Gap of an XYZ ferromagnet at its factorizing field on the stack of honeycomb layers

Spins ½ sit on the stack of honeycomb layers (each site has 3 in-plane bonds and 2 interlayer bonds). H sums a term h over the bonds: P + 3Q, where P projects on |↑↑⟩ − 2|↓↓⟩ and Q on the singlet. Bound the least nonzero level Δ in the limit of large tori.

All bounds are rounded outwards (lower ones down, upper ones up). The percentage width comes from the printed bounds.

In Pauli matrices, h = 1 − (19/20)XX′ − (11/20)YY′ − (1/2)ZZ′ − (3/20)(Z + Z′). The two uniform products of |↑⟩ ± (√2/2)|↓⟩ have zero energy, and overlap by 1/3 per site.

Upper bounds. Call one ground state's spin 0 and the orthogonal spin 1. Then h gives 01 the energy 19/10 and 11 the energy 1/5, with amplitude −11/10 for 01 ↔ 10 and −√2/5 for 01 ↔ 11. Waves of a few flips become orthogonal to both ground states on large tori. One flip spread evenly over all sites costs 5 × 4/5 = 4. The normalized uniform waves of one flip, two on in-plane bonds and two on interlayer bonds have the matrix [[4,−2√3/5,−2√2/5], [−2√3/5,77/5,0], [−2√2/5,0,77/5]], whose lowest level gives Δ ≤ 3.94. Bloch waves of all configurations within 1, 2 moves of one flip (7, 41 per cell, 0.05 s) give 3.94, 3.92, and 99.0% of the best one's weight is on single flips. Allowing up to 4 moves gains nothing in the first 3 digits.

Lower bounds come from H² ≥ γH. In H², products of disjoint bonds are ≥ 0, and adjacent ones obey {h,h′} ≥ −c(h + h′), with c set by the worse parity sector of three spins:
on ↓↑↑, ↑↓↑, ↑↑↓, ↓↓↓: h + h′ = [[17,−15,0,−4], [−15,30,−15,0], [0,−15,17,−4], [−4,0,−4,16]]/10, {h,h′} = [[60,−255,241,−92], [−255,450,−255,120], [241,−255,60,−92], [−92,120,−92,128]]/100, c = 181/170
Also h ≤ h² ≤ 3h. So each bond is left with γ = 1 − 8 × 181/170 ≈ −7.5, which proves nothing.

Knabe's argument squares the star of bonds at each site, which counts each adjacent pair once and each h² twice. The star of 5 has gap ≥ 1.027. Then each bond is left with γ = 1.027 + 1.027 − 3 ≈ −0.95, which proves nothing.
The squares of bonds have gap ≥ 1.26 (a root of 25x³ − 350x² + 1182x − 984). Square each instead, correct the count of h², and pay c for the adjacent pairs left over. Then the weakest bonds, the in-plane ones, are left with γ = 2 × 1.26 − 3 − 4 × 181/170 ≈ −4.7, which proves nothing.

A semidefinite program instead splits H² − γH, sharing out its nearby products and each P and Q among clusters so that every cluster's operator is ≥ 0:
clusters added | shapes so far | unknown weights | Δ ≥ | seconds
three connected sites | 3 | 8 | fails (≈ −5.8) | 0.02
a site with its neighbours and all their mutual bonds | 4 | 15 | 0.804 | 0.05
loops of 4 and 6 sites | 6 | 27 | 1.68 | 0.1
all connected sets of 4 | 16 | 90 | 1.69 | 0.2
all connected sets of 5 | 46 | 449 | 2.46 | 0.9
two loops with a common bond, up to 7 sites | 48 | 477 | 2.99 | 1
Without the products of disjoint bonds, the last row would give 0.804.

So 2.99 ≤ Δ ≤ 3.92, a width of 24% of the upper bound.